Quantum Max Cut on a bipartite graph with 7 vertices and 8 edges

On 7 qubits, hᵢⱼ = (1 − SWAPᵢⱼ)/2 projects on a singlet. Bound the top eigenvalue λ of Σ hᵢⱼ over the 8 edges 1–2, 2–3, 2–5, 2–7, 4–5, 4–7, 5–6, 6–7.

Bounds are rounded outwards (lower ones down, upper ones up). Percentages come from the printed bounds, and the share of λ that the matching achieves is rounded down.

Any state's score bounds λ from below. A maximum cut, {1,3,5,7} | {2,4,6}, takes every edge, and scores 8/2 as a product state. Singlets on the matching 2–3, 4–7, 5–6 leave 1/4 on the other edges, and score 3 + 5/4 = 4.25.

From above, a star of d edges has Σh ≤ (d+1)/2, so the positive parts of 2⟨h⟩ − 1 form a fractional matching. Its dual, yᵢ + yⱼ ≥ 1 with y = 1 on {2,5,7} (0 elsewhere), gives λ ≤ (8 + 3)/2 = 5.5.

Squares of Hermitian operators are nonnegative, and expand by h² = h and {hᵢⱼ, hᵢₖ} = (hᵢⱼ + hᵢₖ − hⱼₖ)/2. Images are under the 8 symmetries generated by (5 7), (4 6) and (1 3).
  (9 − 5(h₁₂ + h₂₃) − 2(h₂₅ + h₂₇))² = 81 − 42.5(h₁₂ + h₂₃) − 20(h₂₅ + h₂₇) − 12.5h₁₃ − 5(h₁₅ + h₁₇ + h₃₅ + h₃₇) − 2h₅₇, weight 6
  (5 − h₂₅ − 3(h₄₅ + h₅₆))² = 25 − 6h₂₅ − 15(h₄₅ + h₅₆) − 1.5(h₂₄ + h₂₆) − 4.5h₄₆, weight 4, 2 images
  (7 − 2h₂₅ − 4(h₄₅ + h₅₆))² = 49 − 16h₂₅ − 28(h₄₅ + h₅₆) − 4(h₂₄ + h₂₆) − 8h₄₆, weight 7, 2 images
The weighted sum is ≥ 0, with constant 6×81 + 2×4×25 + 2×7×49 = 1372. Dropping non-edges, each coefficient of −h should reach 256:
  1–2, 2–3: 6×42.5 = 255, short by 1 each
  2–5, 2–7: 6×20 + 4×6 + 7×16 = 256
  4–5, 4–7, 5–6, 6–7: 4×15 + 7×28 = 256
Since h ≤ 1, λ ≤ (1372 + 2)/256 < 5.3672.

Diagonalization certifies 5.25636 ≤ λ ≤ 5.25637. Measured from the lower end, the stars are 4.6% off and these squares 2.1%. At level k of a hierarchy, a semidefinite program finds the best sum of squares of degree-k polynomials in Paulis or swaps:
  Pauli level 1 (9 moments): λ ≤ 8.0001, 52% off
  swap level 1 (36 moments): λ ≤ 5.2696, 0.25% off
  Pauli level 2 (36 moments): λ ≤ 5.2607, 0.083% off
  swap level 2 (59 moments, 0.3 s): λ ≤ 5.25637, <0.001% off

Uncertified ⟨h⟩ at swap level 1 (in brackets, the top eigenstate), for one edge of each symmetry class: 0.69 (0.69) on 1–2, 0.51 (0.50) on 2–5, 0.72 (0.72) on 4–5.

Total spin 7/2 scores 0. For each lower total spin S, the top eigenvalue, and its bound from swap level 1 with ⟨hS²⟩ = S(S+1)⟨h⟩ imposed:
  S = 5/2, irrep [6,1], dimension 7 − 1 = 6: x/2 ≈ 2.841, where x³ − 10x² + 27x − 14 = 0; bound 2.841
  S = 3/2, irrep [5,2], dimension 21 − 7 = 14: 4.551; bound 4.572
  S = 1/2, irrep [4,3], dimension 35 − 21 = 14: x/2 ≈ 5.256, where x⁴ − 26x³ + 235x² − 854x + 1000 = 0; bound 5.270
Only S = 1/2 has a bound reaching λ.

By the printed squares alone, the matching achieves 4.25/5.3672 ≥ 79.1% of λ.